Which solvable potential comes closest to a linear potential with an exponential centre?

In the continuum in three dimensions, H = −∇² + V(r) (ħ = 1, mass ½), with V(r) = r + 8e^(−3r). With n radial nodes, bound the levels (n = 1, ℓ = 0), (n = 0, ℓ = 2), (n = 1, ℓ = 1) and (n = 2, ℓ = 0) by pointwise comparison with solvable potentials. Errors, in brackets, are relative to the kinetic energy.

Bounds are rounded outwards (lower ones down, upper ones up). Errors and the gap come from the printed numbers.

Let U be V plus the centrifugal term. If U − W ≥ c everywhere, min–max puts each level above c plus W's level, and U − W ≤ c puts it below. Each c is proved in interval arithmetic, for rounded parameters. Only some of the forms tried are listed. On each side the last is the best, leaving aside any that barely improves on a simpler one. Errors are measured from the middle of the node count's interval.

For n = 1, ℓ = 0, U = r + 8e^(−3r), and a validated node count gives 4.286 < E < 4.287, with a kinetic energy near 1.25.
- The Pöschl–Teller form, W = α²s(s − 1)/sinh²(αr) − α²b(b + 1) sech²(αr), has the level −α²(b − s − 2n)² if b > s + 2n. With α = 0.2, s = 1 and b = 12.5: W = −6.75 sech²(0.2r) and U − W ≥ 7.765, tightest at r ≈ 1.5 and 4.0. Adding −(0.2·9.5)² ≈ −3.610 gives E ≥ 4.15 (11%).
- The pseudoharmonic form, W = s(s − 1)/r² + b²r², has the level b(4n + 2s + 1). With s = 1.17 and b = 0.4: W = 0.1989/r² + 0.16r² and U − W ≤ 1.543, tightest at r ≈ 0.39 and 3.2. Adding 0.4·7.34 ≈ 2.936 gives E ≤ 4.48 (15%).
The gap is 26%. This is how far the two best curves lie from U:
r | 0.5 | 1.1 | 3.1 | 4.1 | 5
probability inside r | 2% | 16% | 49% | 86% | 98%
Pöschl–Teller, below | 1.203 | 0.064 | 0.035 | 0.009 | 0.070
pseudoharmonic, above | 0.094 | 0.506 | 0.001 | 0.144 | 0.551

For n = 0, ℓ = 2, U = r + 8e^(−3r) + 6/r², and a validated node count gives 4.2631 < E < 4.2632, with a kinetic energy near 1.39.
- The Coulomb form, W = s(s − 1)/r² − b/r, has the level −b²/(2n + 2s)². With s = 3 and b = 6.8: W = 6/r² − 6.8/r and U − W ≥ 5.218, tightest at r ≈ 2.6. Adding −(6.8/6)² ≈ −1.284 gives E ≥ 3.93 (24%).
- Pöschl–Teller, with α = 0.2, s = 2.93 and b = 12.2: W = 0.226196/sinh²(0.2r) − 6.4416 sech²(0.2r) and U − W ≥ 7.6849, tightest at r ≈ 3.7. Adding −(0.2·9.27)² ≈ −3.4373 gives E ≥ 4.247 (1.2%).
- Pseudoharmonic, with s = 3.05 and b = 0.416: W = 6.2525/r² + 0.173056r² and U − W ≤ 1.417, tightest at r ≈ 2.9. Adding 0.416·7.1 ≈ 2.954 gives E ≤ 4.38 (8.4%).
- The trigonometric Rosen–Morse form, W = s(s − 1)α²/sin²(αr) − bα cot(αr), has the level −b²/(2n + 2s)² + α²(n + s)² inside a wall at π/α. With α = 0.35, s = 4.02 and b = 8.2: W = 1.487199/sin²(0.35r) − 2.87 cot(0.35r) and U − W ≤ 3.3445, tightest at r ≈ 2.0 and 3.6. Adding 1.407² − (8.2/8.04)² ≈ 0.9395 gives E ≤ 4.284 (1.5%).

For n = 1, ℓ = 1, U = r + 8e^(−3r) + 2/r², and a validated node count gives 4.9476 < E < 4.9477, with a kinetic energy near 1.57.
- Coulomb, with s = 2 and b = 6.9: W = 2/r² − 6.9/r and U − W ≥ 5.256, tightest at r ≈ 2.6. Adding −(6.9/6)² ≈ −1.323 gives E ≥ 3.93 (65%).
- Pöschl–Teller, with α = 0.19, s = 1.99 and b = 13.6: W = 0.07112061/sinh²(0.19r) − 7.168016 sech²(0.19r) and U − W ≥ 8.2396, tightest at r ≈ 1.5 and 4.4. Adding −(0.19·9.61)² ≈ −3.3339 gives E ≥ 4.905 (2.7%).
- Pseudoharmonic, with s = 2.06 and b = 0.379: W = 2.1836/r² + 0.143641r² and U − W ≤ 1.726, tightest at r ≈ 3.5. Adding 0.379·9.12 ≈ 3.456 gives E ≤ 5.19 (15%).
- Trigonometric Rosen–Morse, with α = 0.37, s = 3.06 and b = 6.88: W = 0.86296284/sin²(0.37r) − 2.5456 cot(0.37r) and U − W ≤ 3.4936, tightest at r ≈ 1.3 and 4.3. Adding 1.5022² − (6.88/8.12)² ≈ 1.5387 gives E ≤ 5.033 (5.4%).

For n = 2, ℓ = 0, U = r + 8e^(−3r), and a validated node count gives 5.686 < E < 5.687, with a kinetic energy near 1.75.
- Pöschl–Teller, with α = 0.18, s = 1 and b = 14.9: W = −7.675884 sech²(0.18r) and U − W ≥ 8.728, tightest at r ≈ 1.4 and 4.7. Adding −(0.18·9.9)² ≈ −3.176 gives E ≥ 5.55 (7.8%).
- Trigonometric Rosen–Morse, with α = 0.37, s = 2.35 and b = 6.08: W = 0.43431525/sin²(0.37r) − 2.2496 cot(0.37r) and U − W ≤ 3.886, tightest at r ≈ 0.95 and 5.0. Adding 1.6095² − (6.08/8.7)² ≈ 2.102 gives E ≤ 5.99 (17%).
- Pseudoharmonic, with s = 1.12 and b = 0.347: W = 0.1344/r² + 0.120409r² and U − W ≤ 2.069, tightest at r ≈ 0.32 and 4.2. Adding 0.347·11.24 ≈ 3.900 gives E ≤ 5.97 (16%).

By these comparisons, the step from (n = 0, ℓ = 2) up to (n = 1, ℓ = 0) is between −0.14 and 0.24, which leaves their order open.